Using the spin of an open shell in a 2-RDM bound: 7 electrons in 6 orbitals of CH₂=CHCH₂···H···CH₂OH with H1 1.49 Å from C2 and 1.21 Å from C10

The reacting complex CH₂=CHCH₂···H···CH₂OH, with H1 1.49 Å from C2 and 1.21 Å from C10, in a straight line. Bond lengths in Å: C10–H13 1.10. We keep 7 electrons in 6 atom-centred combinations of ROHF/6-31G orbitals of the doublet, and freeze the other 34. They are 1 = sp(C10→H13), 2 = s(H13), 3 = s(H1), 4 = sp(C10→H1), 5 = p(O), 6 = sp(C2).

H = Σ h_pq E_pq + ½ Σ (pq|rs)(E_pq E_rs − δ_qr E_ps), where E_pq = a_p†a_q + b_p†b_q, and a and b annihilate up and down electrons. Our bounds are for this finite model, defined by these rounded integrals, with h_pq = h_qp, (pq|rs) = (qp|rs) = (rs|pq) and all others zero. Repulsion integrals under 3 were replaced by their mean field. All energies are in millihartree.
h11 = −2794, h22 = −2155, h33 = −2319, h44 = −2761, h55 = −2528, h66 = −1682, h12 = −402, h13 = −60, h14 = −111, h15 = −66, h23 = −26, h24 = −60, h25 = 12, h26 = −4, h34 = −362, h35 = −9, h36 = −247, h45 = 69, h46 = 4, h56 = 5
(11|11) = 801, (11|22) = 491, (11|33) = 371, (11|44) = 635, (11|55) = 324, (11|66) = 201, (22|22) = 814, (22|33) = 259, (22|44) = 368, (22|55) = 238, (22|66) = 167, (33|33) = 885, (33|44) = 481, (33|55) = 237, (33|66) = 395, (44|44) = 750, (44|55) = 323, (44|66) = 234, (55|55) = 783, (55|66) = 159, (66|66) = 606
(12|12) = 14, (13|13) = 4, (14|14) = 67, (24|24) = 6, (34|34) = 13, (36|36) = 9
(11|12) = 5, (11|13) = 13, (11|14) = 24, (11|15) = −13, (11|16) = 6, (11|23) = −4, (11|24) = 7, (11|34) = −22, (11|36) = −3, (11|45) = 4, (11|46) = 11, (22|12) = 25, (22|13) = 10, (22|14) = 18, (22|15) = −5, (22|16) = 3, (22|23) = −7, (22|24) = −19, (22|34) = −7, (22|46) = 4, (33|12) = −6, (33|13) = −18, (33|14) = 28, (33|23) = −8, (33|24) = 15, (33|34) = 17, (33|45) = 5, (33|46) = 5, (44|12) = −18, (44|13) = 4, (44|14) = 27, (44|15) = −6, (44|23) = −4, (44|24) = 21, (44|36) = −7, (44|45) = 10, (44|46) = 14, (55|12) = −6, (55|13) = 4, (55|14) = −18, (55|15) = −4, (55|24) = 5, (55|25) = 5, (55|34) = −7, (55|35) = −4, (55|45) = 3, (66|13) = −9, (66|14) = 10, (66|24) = 6, (66|26) = −3, (66|36) = −12, (66|46) = 16
(12|14) = 5, (12|24) = −3, (13|14) = −5, (14|24) = −4, (14|34) = 6

How cheaply can we narrow the window on the energy E of the lowest doublet, and how much comes from its spin alone? The variational 2-RDM (two-electron reduced density matrix) lower bound, or bootstrap, is a semidefinite program. Its unknowns are the one- and two-body moments (expectation values), and it minimizes ⟨H⟩ under conditions that the true state meets. The moments that it finds, the minimizer, need not be those of any state. They can be taken real, and averaged over spin rotations. For an open shell, averaging over rotations makes the program smaller but the bound weaker. We start with the sum rules ⟨N⟩ = 7, ⟨E_pq N⟩ = 7⟨E_pq⟩ and ⟨S²⟩ = ¾, and with ⟨O†O⟩ ≥ 0 for every O that removes two electrons (the P condition), adds two (Q) or moves one (G). Our plan from the start is to take the state with Sz = S in place of the average over rotations. In the first step we compare that with some cheap conditions, and then we set a target for the gap. At each later step we try further conditions, going on to larger ones, up to a limit, if none gains much. We shortlist them by their results, and from that list keep the cheapest that meets the target, or else the cheapest that gains at least half as much as the best.

For orbital 1, say, α1 = a1†a1, β1 = b1†b1, α1′ = 1 − α1, and S1 is its spin. A configuration lists the number of electrons in each orbital. The upper bound comes from a trial state, here the lowest doublet eigenvector, at −11337.055. Its main configurations, with their weights rounded down, are 111121 28.8%, 201121 12.6%, 110221 11.5%, 021121 7.6%, 112021 6.2%, 200221 4.4%. Numbers are computed in floating point unless they are called proved. Proved bounds are rounded outwards. Unproved energies and gains can be off by 1 in their last digit, as we round them so that they add up. Working uses the printed numbers, an expectation value given without working uses the unrounded moments, and a 0 may be a small number rounded.

Step 1. P, Q and G give −11341.829, which leaves a gap of 4.774. We show a few of the moments, rounded, in units of 10⁻⁴. We mostly pick ones that differ a lot from the trial state's, or that a test below depends on.
moment | meaning | trial state | minimizer
S1·S4 | spin correlation of sp(C10→H13) and sp(C10→H1) | 112 | 174
S1·S6 | spin correlation of sp(C10→H13) and sp(C2) | 25 | 2
S2·S4 | spin correlation of s(H13) and sp(C10→H1) | −115 | −154
S2·S6 | spin correlation of s(H13) and sp(C2) | −29 | 49
S3·S6 | spin correlation of s(H1) and sp(C2) | −1412 | −1555
E63 | an electron from s(H1) to sp(C2) | 4807 | 4882
E41² | a pair from sp(C10→H13) to sp(C10→H1) | −58 | −142
Against the trial state, the minimizer changes the terms of H that move no electrons by −5.58. Among the others, it saves most on moving an electron from s(H1) to sp(C2) (−4.01).

In this step we search separately for inequalities that involve the total spin, and reserve up to two numbered tests for them, even if other kinds of test promise more. To find the other numbered tests, we scan thousands of simple inequalities and equations at the minimizer, and pick a few that it breaks, favouring short ones with a large estimated gain. For contrast, we sometimes add one that it meets.

(1) Let T = S1 + S2, the spin of sp(C10→H13) and s(H13), and R = S − T. They must couple to spin ½, so T·S = ½(S² + T² − R²) is 0 if T² = 0, and otherwise has these ranges: T² = ¾, −¼ to ¾; T² = 2, −½ to 1. So T² − T·S ≥ 0.
⟨T·R⟩ = ⟨S1·S3 + S1·S4 + S1·S5 + S1·S6 + S2·S3 + S2·S4 + S2·S5 + S2·S6⟩ = −77 + 174 + (−46) + 2 + 75 + (−154) + (−74) + 49 = −51
With T·S = T² + T·R, ⟨T² − T·S⟩ = ⟨−T·R⟩ = 51, so it holds. The trial state gives 132.

Erdahl's T1 condition is ⟨O†O + OO†⟩ ≥ 0 for any sum O of products of three annihilators. The three-body terms cancel. T2 is like T1, but for products of a creator followed by two annihilators. Three sets in braces give the orbitals for each of O's three factors. Doublet or quartet limits O to that spin.
A condition's cost is its number of Lagrange multipliers: one for an equation or inequality, and r(r + 1)/2 for each spin block with r rows, which makes 2034 for P, Q and G. Its least eigenvalue is that of its matrix at the current minimizer, in the moments' units, with a row for each distinct product of operators. Its gain is the rise in the bound when we add it and solve again.
Instead of averaging over rotations, we can take the member |ψ⟩ of the multiplet with Sz = S. Its up and down moments are then separate unknowns, the sum rules say that N↑ − 4, N↓ − 3 and S₊ = Σ a_p†b_p annihilate it, and each block has one change in Sz instead of one spin.
To search for good orbitals for a type of condition, we estimate the gains of many choices, solve with up to three of the most promising, and list the best. Other candidates may just take the orbitals of a numbered test. In all we solve with 9 conditions, and list 6.
condition | cost | least eigenvalue | gain
(1) for every choice of orbitals | 15 | – | 0.000
T2 on {3,4}†{3,6}{4,6} | 126 | −18 | 0.095
doublet T2 on {4,6}†{1,4}{2,5} | 136 | −32 | 0.233
quartet T1 | 210 | −27 | 0.767
doublet T1 on {2,3,4}{2,3,6}{1,3,4,6} | 595 | −33 | 1.811
P, Q and G for Sz = S | 5772 | – | 3.514
Taking Sz = S gains most in this table, but we put a low cap on the others' cost. Adding all of T1 instead would gain 3.941 at a cost of 2695. As planned, we take Sz = S from now on, and the gap falls to 1.260. We set a target of 0.1.

Step 2.
moment | meaning | trial state | minimizer
α1 − β1 | spin density of sp(C10→H13) | 98 | 54
α2 − β2 | spin density of s(H13) | −50 | −3
S1·S6 | spin correlation of sp(C10→H13) and sp(C2) | 25 | −26
S2·S6 | spin correlation of s(H13) and sp(C2) | −29 | 20
E41² | a pair from sp(C10→H13) to sp(C10→H1) | −58 | −110

The negative eigenvalues of the whole T1 matrix, over spin orbitals, add up to −203 in those units, with most weight on products of the orbitals 124 (9%), 346 (7%), 134 (6%) and 123 (6%).

(2) In a doublet, the spins of s(H13) and sp(C2) are correlated equally along every axis, since 3 S2z S6z − S2·S6 has spin 2, which can't couple ½ to ½.
⟨3 S2z S6z − S2·S6⟩ = ⟨½ α2α6 − ½ β2α6 − ½ α2β6 + a2†b6†b2a6 + ½ β2β6⟩ = ½(4053) − ½(4044) − ½(550) + (−19) + ½(545) = −17, which is impossible.

Braces limit O to some orbitals. We can ask that a few orbitals have a positive reduced density matrix, with only the electron numbers and spins that the other orbitals can complete. Its higher moments are new unknowns, shared with any other condition on those orbitals. Spin-resolved P, Q and G count only the part of O|ψ⟩ whose spin equals its Sz = M ≥ 0. With O′ = [S₊, O] and O″ = [S₊, O′], its squared norm is ⟨O†O⟩ − ⟨O′†O′⟩/(2M + 2) + ⟨O″†O″⟩/(2(2M + 2)(2M + 3)). The quadrupole sum rules say that all two-body operators of spin 2 have zero expectation in a doublet.
We solve with 7 conditions, and list 6.
condition | cost | least eigenvalue | gain
T1 on {3,4,6} | 92 | −0.15 | 0.000
quadrupole sum rules | 120 | – | 0.065
density matrices of {1,2,4}, {1,3,4} and {2,3,4} | 654 | – | 0.262
spin-resolved Q | 786 | −5.2 | 0.046
spin-resolved P | 786 | −3.9 | 0.030
spin-resolved G | 3294 | −11 | 0.244
We keep the density matrices of {1,2,4}, {1,3,4} and {2,3,4}, and the gap falls to 0.998.

Step 3. The unit is now 10⁻⁵.
moment | meaning | trial state | minimizer
α1 − β1 | spin density of sp(C10→H13) | 976 | 773
α2 − β2 | spin density of s(H13) | −503 | −225
S1·S6 | spin correlation of sp(C10→H13) and sp(C2) | 250 | −139
S2·S6 | spin correlation of s(H13) and sp(C2) | −287 | 94
E63 | an electron from s(H1) to sp(C2) | 48071 | 48157

The negative eigenvalues of T1 add up to −1814, led by 124 (9%), 346 (7%), 134 (6%) and 234 (5%). Those of T2 add up to −8949, led by 4†34 (3%), 4†12 (3%), 1†12 (3%) and 2†12 (3%).

(3) X = β1 + β2 − β5′ takes integer values, so X(X − 1) ≥ 0.
⟨½X(X − 1)⟩ = ⟨β5′ + β1β2 − β1β5′ − β2β5′⟩ = 2889 + 770 − 1950 − 1693 = 16, so it holds. The trial state gives 33.

(4) In a doublet, the spins of sp(C10→H13) and s(H13) are correlated equally along every axis, since S1·S2 − 3 S1z S2z has spin 2, which can't couple ½ to ½.
⟨S1·S2 − 3 S1z S2z⟩ = ⟨−½ α1α2 + ½ β1α2 + ½ α1β2 − a1†b2†b1a2 − ½ β1β2⟩ = −½(1004) + ½(29314) + ½(29781) − 28671 − ½(770) = −10.5, which is impossible.

T2′ extends T2 by letting each of its two squares add its own single annihilators, on any of the same orbitals, to O.
We solve with 16 conditions, and list 11.
condition | cost | least eigenvalue | gain
T1 on {1,2,3} | 92 | 27 | 0.000
quadrupole sum rules | 120 | – | 0.066
T2′ on {1,2} | 216 | 44 | 0.000
T1 on {1,2,3,4} | 620 | −62 | 0.105
density matrices of {1,2,3}, {1,2,5} and {3,4,6} | 654 | – | 0.122
spin-resolved Q | 786 | −42 | 0.039
spin-resolved P | 786 | −45 | 0.025
density matrices of {1,2,3}, {1,2,5}, {1,2,6} and {3,4,6} | 872 | – | 0.132
T2 on {1,3,4,6}†{3,4,6}{3,4,6} | 2508 | −13 | 0.003
T1 on {1,2,3,4,6} | 2660 | −100 | 0.472
spin-resolved G | 3294 | −98 | 0.199
We keep T1 on {1,2,3,4,6}, and the gap falls to 0.526.

Step 4. The unit is now 10⁻⁴.
moment | meaning | trial state | minimizer
α5 − β5 | spin density of p(O) | 158 | 166
α6 − β6 | spin density of sp(C2) | 7686 | 7675
S1·S4 | spin correlation of sp(C10→H13) and sp(C10→H1) | 112 | 129
S2·S4 | spin correlation of s(H13) and sp(C10→H1) | −115 | −131
E63 | an electron from s(H1) to sp(C2) | 4807 | 4813
Against the trial state, the minimizer changes the terms of H that move no electrons by −0.51. Among the others, it saves most on moving an electron from s(H1) to sp(C2) (−0.33), then an electron from p(O) to sp(C10→H1) (−0.24), then an electron from p(O) to sp(C10→H13) (−0.19).

The negative eigenvalues of T1 add up to −80, led by 124 (10%), 134 (6%), 123 (6%) and 125 (5%).

We solve with 7 conditions, and list 6.
condition | cost | least eigenvalue | gain
quadrupole sum rules | 120 | – | 0.055
spin-resolved P | 786 | −1.3 | 0.009
spin-resolved Q | 786 | −1.1 | 0.020
density matrices of {1,2,3}, {1,2,5}, {1,2,6} and {1,3,5} | 872 | – | 0.019
T1 on {1,2,3,4,5} | 2660 | −3.9 | 0.150
spin-resolved G | 3294 | −4.9 | 0.071
We keep T1 on {1,2,3,4,5}, and the gap falls to 0.376.

Step 5.
moment | meaning | trial state | minimizer
α1 − β1 | spin density of sp(C10→H13) | 98 | 107
α6 − β6 | spin density of sp(C2) | 7686 | 7676
S1·S4 | spin correlation of sp(C10→H13) and sp(C10→H1) | 112 | 124
S2·S4 | spin correlation of s(H13) and sp(C10→H1) | −115 | −127
E63 | an electron from s(H1) to sp(C2) | 4807 | 4813

The negative eigenvalues of T1 add up to −41, led by 134 (6%), 346 (6%), 234 (6%) and 146 (5%). Those of T2 add up to −240, led by 4†34 (4%), 3†34 (3%), 6†34 (3%) and 3†46 (3%).

We solve with 15 conditions, and list 11.
condition | cost | least eigenvalue | gain
quadrupole sum rules | 120 | – | 0.034
density matrix of {3,4,6} | 218 | – | 0.042
spin-resolved P | 786 | −0.84 | 0.008
spin-resolved Q | 786 | −0.75 | 0.018
density matrices of {1,2,3}, {1,2,5}, {1,2,6} and {3,4,6} | 872 | – | 0.044
T1 on {1,3,4,5,6} | 2660 | −1.3 | 0.033
T2 on {3,4,6}†{3,6}{2,3,4,6} | 2892 | −0.72 | 0.005
spin-resolved G | 3294 | −3.3 | 0.051
T2 on {1,3,4,6}†{3,4,6}{1,3,4,6} | 7740 | −1.5 | 0.020
all of T1 | 8610 | −3.4 | 0.250
T2 on {1,2,3,4,5,6}†{2,3,6}{3,4,6} | 15852 | −2.0 | 0.041
We keep all of T1, and the gap falls to 0.126.

Step 6. The unit is now 10⁻⁵.
moment | meaning | trial state | minimizer
α5 − β5 | spin density of p(O) | 1576 | 1599
α6 − β6 | spin density of sp(C2) | 76856 | 76827
S1·S4 | spin correlation of sp(C10→H13) and sp(C10→H1) | 1122 | 1149
S2·S4 | spin correlation of s(H13) and sp(C10→H1) | −1145 | −1170
E63 | an electron from s(H1) to sp(C2) | 48071 | 48086

The negative eigenvalues of T2 add up to −353, led by 3†34 (4%), 2†12 (4%), 4†34 (3%) and 1†12 (3%).

condition | cost | least eigenvalue | gain
quadrupole sum rules | 120 | – | 0.011
spin-resolved Q | 786 | −1.6 | 0.003
spin-resolved P | 786 | −0.47 | 0.000
density matrices of {1,2,3}, {1,2,5}, {1,2,6} and {1,3,5} | 872 | – | 0.000
spin-resolved G | 3294 | −6.4 | 0.010
T2 on {1,2,3,4,5,6}†{1,2,3,4}{1,2,3,4,6} | 45480 | −7.1 | 0.038
We keep T2 on {1,2,3,4,5,6}†{1,2,3,4}{1,2,3,4,6}, and the gap falls to 0.088.

That meets the target. All three spin-resolved conditions and the quadrupole sum rules, in place of our additions, would leave 0.919. Leaving out each addition in turn would lose 0.000, 0.000, 0.000, 0.038 and 0.038. So T1 on {1,2,3,4,6}, the costliest that the target can spare, could now be dropped, which would save 2660 and leave a gap of 0.088. For comparison, P, Q and G for Sz = S would leave 0.126 with all of T1 at a cost of 8610, or 0.007 with all of T2′ at a cost of 109632.

For the conditions that we kept, the Lagrange multipliers write H as a constant plus terms with nonnegative expectation values (a sum-of-squares certificate, too long to print). Rounding them and the trial state, checking in exact arithmetic and rounding the result outwards proves −11337.144 ≤ E ≤ −11337.055.
Evaluating the certificate in the trial state shows where the remaining gap is, rounded so as to add up: 0.001 in P, 0.007 in Q, 0.030 in G, 0.021 in all of T1 and 0.029 in T2 on {1,2,3,4,5,6}†{1,2,3,4}{1,2,3,4,6}. The other conditions have under 0.001 each.